Weighted clusters for a compass-type model on an eight-coordinated hexagonal net, K = (1, 1)

Spins 1/2 with Pauli matrices σ = (X, Y, Z) sit on an infinite eight-coordinated hexagonal net. Its 3D cell has three sites (A1 to A3), and A2(−1,−1,0) is A2 shifted by (−1,−1,0) cells. Each cell's twelve bonds form two symmetry classes:
class 1, K₁ = 1: x-bonds A1–A2(−1,−1,0), A1–A3(−1,0,1), A2–A3(0,1,0); y-bonds A1–A2, A1–A3(0,0,1), A2–A3 (making a connected net)
class 2, K₂ = 1: z-bonds A1–A2(−1,0,0), A1–A2(0,−1,0), A1–A3(0,1,1), A1–A3(−1,−1,1), A2–A3(−1,0,0), A2–A3(1,1,0) (making separate nets)
H = Σ K σᵞᵢσᵞⱼ counts each bond once. Here γ is the bond's own axis. Bound the ground-state energy per site, e.

Bounds are rounded outwards (lower ones down, upper ones up). Unless stated otherwise, gaps and percentages come from the printed numbers.

Let k₁, k₂ be the means of ⟨σᵞσᵞ⟩ over each class. Then e = 2k₁ + 2k₂. A symmetry that permutes the bonds' axes permutes X, Y and Z with them, by a rotation that includes time reversal if the permutation is odd. A site's half of its bonds splits by axis into anticommuting sums, with norms (1, 1, 2) at A1. Their squares add, so e ≥ −√(1² + 1² + 2²) ≥ −2.4495.

Any state bounds e from above. These repeat a unit along the given cell vectors, perhaps with commuting or disjoint gates on top, so that interval arithmetic can evaluate them on the infinite lattice.
optimized unit | repeated by | e ≤
six unentangled spins | (1,0,0) (0,1,0) (0,0,2) | −2 + 10⁻⁶
six spins with 24 commuting gates exp(−iθSᶻSᶻ), one a bond, in local axes | (1,0,0) (0,1,0) (0,0,2) | −2.1221
one 12-site cluster | (1,2,0) (1,0,0) (0,0,2) | −2.0521
one 12-site cluster joined by three 4-site gates | (1,2,0) (1,0,0) (0,0,2) | −2.0884

For Anderson's cluster bound, spread one cell's total couplings, 6 for k₁ and 6 for k₂, over the matching terms in a cluster, to make an operator W. Averaged over its symmetry copies, ⟨W⟩ = 3e in the ground state, so e ≥ λ/3 for its lowest eigenvalue λ. The weights can be tuned, and other terms added with weights that cancel over equivalent places, since neither changes that average. These are five of 37 clusters tried with tuned weights, each the best trade-off of bound and simplicity in its size range, except IV, picked as a weaker contrast:
I, a square with two of its 21 neighbours: A1, A2, A3(−1,0,0), A2(−1,0,0), A1(0,1,0), A3(0,1,0)
II, a square with four of its 22 neighbours: A1, A2, A3(0,1,0), A2(−1,0,0), A1(0,1,0), A3(−1,0,0), A3, A1(1,1,0)
III, a square with seven of its 21 neighbours: A1, A2, A3(−1,0,0), A2(−1,0,0), A2(−1,−1,0), A1(0,1,0), A3(0,1,0), A3, A1(−1,0,0), A1(1,1,0), A3(−1,1,0)
IV, A1 with its eight neighbours and two further sites: A1, A2, A3(0,0,1), A2(−1,−1,0), A3(−1,0,1), A1(0,1,0), A1(0,−1,0), A2(−1,0,0), A2(0,−1,0), A3(0,1,1), A3(−1,−1,1)
V, a square with seven of its 21 neighbours and one further site: A1, A2, A3(−1,0,0), A2(−1,0,0), A2(−1,−1,0), A1(0,1,0), A3(0,1,0), A2(0,1,0), A3, A1(−1,0,0), A1(1,1,0), A3(−1,1,0)

The table has certified lower bounds on e, with the number of free weights in brackets. The gap is from a row's best bound to the best trial state's energy, relative to that energy's magnitude, 2.1221.
cluster | sites | bonds by class | equal weights | tuned weights | added pair terms | added four-site terms | gap | seconds
I | 6 | 4+4 | −2.3430 | none free | −2.3430 (3) | −2.3430 (6) | 10% | 0.2
II | 8 | 6+4 | −2.2715 | −2.2494 (3) | −2.2104 (24) | not run | 4.2% | 0.6
III | 11 | 10+6 | −2.2404 | −2.1970 (6) | −2.1882 (62) | not run | 3.1% | 12
IV | 11 | 8+8 | −2.2710 | −2.2444 (2) | −2.2011 (18) | not run | 3.7% | 3
V | 12 | 12+8 | −2.2419 | −2.1838 (3) | −2.1793 (29) | not run | 2.7% | 5
On V, tuned weights close 48% of the gap from −2.2419 and added pair terms 3.8%.

Number the sites of V from 1 to 12. Each row's terms share its weight evenly.
for | terms | equal weight | mean in a ground state of that W | tuned weight
k₁ | 1–2, 2–7, 3–4, 4–6 | 2 | −0.265 | 3
k₁ | 1–5, 3–5, 6–8, 7–8 | 2 | −0.272 | 0.9
k₁ | 2–9, 2–11, 4–10, 4–12 | 2 | −0.244 | 2.1
k₂ | 1–4, 2–3, 2–6, 4–7 | 3 | −0.816 | 5.9
k₂ | 5–9, 5–10, 8–11, 8–12 | 3 | −0.905 | 0.1
Equal weights let k₂ be −0.905 on 5–9 but −0.816 on the equivalent 1–4. Tuning gives these two terms the weights 0.025 and 1.5, and both means become −0.888 in a mixture of the tuned W's lowest states. With these rounded weights, interval Cholesky factorization proves W ≥ −6.5525, so e ≥ −2.1842. The table's −2.1838 comes from a separate certificate, with the weights tuned to seven decimals.

That optimum still tells apart operators that the lattice makes equivalent. Added terms equalize the sets (a) and (b) in turn, each the best of up to four tried, using three of the 26 further free weights.
set | added terms | mean just before its turn | weight
(a) | Z₁Z₂, Z₂Z₇, Z₃Z₄, Z₄Z₆ | 0.850 | 0.006
(a) | Z₁Z₅, Z₃Z₅, Z₆Z₈, Z₇Z₈ | 0.000 | 0.025
(a) | Z₂Z₉, Z₄Z₁₂, Z₄Z₁₀, Z₂Z₁₁ | 0.000 | −0.031
(b) | X₁X₃, Y₆Y₇ | 0.078 | −0.148
(b) | X₆X₁₂, X₇X₁₁, Y₁Y₉, Y₃Y₁₀ | 0.129 | 0.148
The five earlier weights are now 3.055, 0.842, 2.103, 5.869, 0.131. With this rounding, W ≥ −6.5451, so e ≥ −2.1817, a gain of 0.0025. With unrounded weights, the two steps bring 40% and 60% of the gain. The table's −2.1793 comes from a separate certificate, with all 29 free weights tuned to seven decimals.

The best lower bound is the table's entry for V with added pair terms, whose certificate isn't printed. So −2.1793 ≤ e ≤ −2.1221, which is 0.1221 to 0.1793 below the unentangled state's −2. Diagonalizing 12 sites with periods (2,2,0) (1,0,1) (1,0,−1) gives an uncertified −1.3910, which the upper bound rules out for the infinite lattice.
uncertified mean | optimum of cluster V | best trial state | difference × coefficient in e
k₁ | −0.1932 | −0.1193 | 0.1478
k₂ | −0.8964 | −0.9417 | −0.0906
The last column adds up to 0.0572, which is cluster V's gap.

Retuning cluster III, without added terms, at other values of K₂ gives these bounds, beside its uncertified means:
K₂ | e ≥ | k₁ | k₂
0.25 | −1.3729 | −0.65 | −0.16
0.5 | −1.5046 | −0.56 | −0.39
0.75 | −1.7882 | −0.35 | −0.73
1.25 | −2.6508 | −0.16 | −0.93
1.5 | −3.1226 | −0.13 | −0.95
2 | −4.0894 | −0.09 | −0.98
Used as a trial state at another K₂, the original ground state has energy e + (2k₂)(K₂ − 1), which can't be below that row's bound. Since e ≤ −2.1221, K₂ = 2 gives k₂ ≥ (−4.0894 + 2.1221)/2 ≥ −0.984 and K₂ = 0.75 gives k₂ ≤ (−1.7882 + 2.1221)/(−0.5) ≤ −0.667.